How much do the electrons of Cf⁶⁵⁺ repel?

Cf⁶⁵⁺ (arsenic-like californium) has 33 electrons and a fixed nucleus, with H = Σᵢ(−½∇ᵢ² − 98/rᵢ) + W (continuum, nonrelativistic, atomic units), where W sums 1/rᵢⱼ over 528 pairs. Bound ⟨W⟩ and ⟨Σ1/rᵢ⟩ in an exact ground state, of energy E.

Bounds are rounded outwards (lower ones down, upper ones up). The gap and percentages come from the printed numbers.

The Hartree–Fock determinant [Ar] 3d¹⁰ 4s² 4p³ ⁴S° gives E ≤ −26156. So for any number t, a lower bound L on H + tW gives, in the ground state, t⟨W⟩ ≥ L − E ≥ L + 26156. Smearing the 33 electrons to Gaussians of width s lowers their repulsion, and their difference from a screening charge (charges q shaped like exp(−r²/a²)) has a positive Coulomb energy. Dropping that square gives Onsager's inequality W ≥ Σᵢu(rᵢ) − D, with u(r) = maxₛ[Σq erf(r/√(a² + s²))/r − 1/(√(2π)s)] and D = ΣΣqq′/√(π(a² + a′²)). That leaves independent electrons, whose lowest levels we add up. At t = 0, (q, a) = (1.7, 0.015), (5.8, 0.041), (17.6, 0.11), (7.8, 0.24) gives D ≤ 4027.51 (the unrounded sum of self-energies near 76.9, 327, 1123, 101 and cross terms near 255, 304, 62.2, 981, 210, 587). At a few radii, with one term for each Gaussian and the smeared electron's self-energy last, adding the terms as rounded:

r | best s | u(r) | screened charge 98 − ru
0.01 | 0.011 | 94 + 151 + 179 + 37 − 36 = 425 | 93.8
0.02 | 0.013 | 72 + 142 + 177 + 37 − 31 = 397 | 90.1
0.05 | 0.022 | 33.7 + 101.1 + 166.0 + 36.0 − 18.1 = 318.7 | 82.1
0.1 | 0.037 | 17.0 + 57.4 + 136.8 + 34.3 − 10.8 = 234.7 | 74.5
0.2 | 0.070 | 8.5 + 29.0 + 85.4 + 28.9 − 5.7 = 146.1 | 68.8
0.5 | 0.21 | 3.40 + 11.59 + 35.10 + 15.18 − 1.90 = 63.37 | 66.3

Lower bounds on the filled levels of −½∇² − 98/r + u are 1s² −4392.80, 2s² −900.99, 2p⁶ −880.66, 3s² −336.02, 3p⁶ −326.26, 3d¹⁰ −308.20, 4s² −171.22, 4p³ −166.70, so E ≥ −22425.68 − 4027.51 ≥ −26454. That gap, 298 or 1.1% of the upper bound's size, gets divided by t, so t can't be small, while a large t distorts the atom.

The ground state's kinetic energy is |E| (virial theorem), so rescaling it gives the sharper 2|E| − t⟨W⟩ ≤ 2√(|E||L|). As |E| − √(|E||L|) grows with |E| here, 26156 may stand for |E|. The table shows both versions.

t | L | ⟨W⟩, plain | ⟨W⟩, rescaled
−1 | −30313 | ≤ 4157 | ≤ 4004
−0.95 | −30109 | ≤ 4162 | ≤ 4015
−0.7 | −29104 | ≤ 4212 | ≤ 4100
−0.5 | −28322 | ≤ 4332 | ≤ 4246
−0.2 | −27186 | ≤ 5150 | ≤ 5101
0.2 | −25741 | ≥ 2075 | ≥ 2083
0.5 | −24711 | ≥ 2890 | ≥ 2931
0.7 | −24049 | ≥ 3010 | ≥ 3073
1 | −23097 | ≥ 3059 | ≥ 3154
1.5 | −21621 | ≥ 3023 | ≥ 3167
2 | −20295 | ≥ 2930 | ≥ 3116

At t = −1, the repulsion is gone, and L = −98²(2/2 + 8/8 + 18/18 + 5/32). Hence ⟨W⟩ ≤ 2(26156 − √(26156 × 30313))/(−1) ≤ 4004.

At t = 1.5, with u and D multiplied by 2.5, (q, a) = (1.9, 0.016), (6.2, 0.048), (16.4, 0.14), (8.4, 0.37) gives 2.5D ≤ 7846.33 (the unrounded sum of self-energies near 225, 799, 1916, 190 and cross terms near 657, 624, 122, 1938, 394, 982) and, per electron, the lower bounds 1s² −3930.23, 2s² −564.09, 2p⁶ −523.34, 3s² −114.29, 3p⁶ −98.16, 3d¹⁰ −67.67, 4s² −33.29, 4p³ −28.29, so H + tW ≥ −13774.37 − 7846.33 ≥ −21621. Hence ⟨W⟩ ≥ 2(26156 − √(26156 × 21621))/1.5 ≥ 3167.

So 3167 ≤ ⟨W⟩ ≤ 4004, around the determinant's 3874. The width is 22% of that value and 2.8 times the energy gap, and rescaling removed 24% of the plain interval. The virial theorem also gives 98⟨Σ1/rᵢ⟩ = ⟨W⟩ + 2|E|, so ⟨Σ1/rᵢ⟩ is between (3167 + 52312)/98 ≥ 566.1 and (4004 + 52908)/98 ≤ 580.8. The determinant has 2 × 97.45 + 2 × 23.24 + 6 × 23.26 + 2 × 9.43 + 6 × 9.38 + 10 × 9.30 + 2 × 4.89 + 3 × 4.83 ≈ 573.4, subshell by subshell. The ratio of repulsion to nuclear attraction, ⟨W⟩/(⟨W⟩ + 2|E|), lies between 0.056 and 0.072.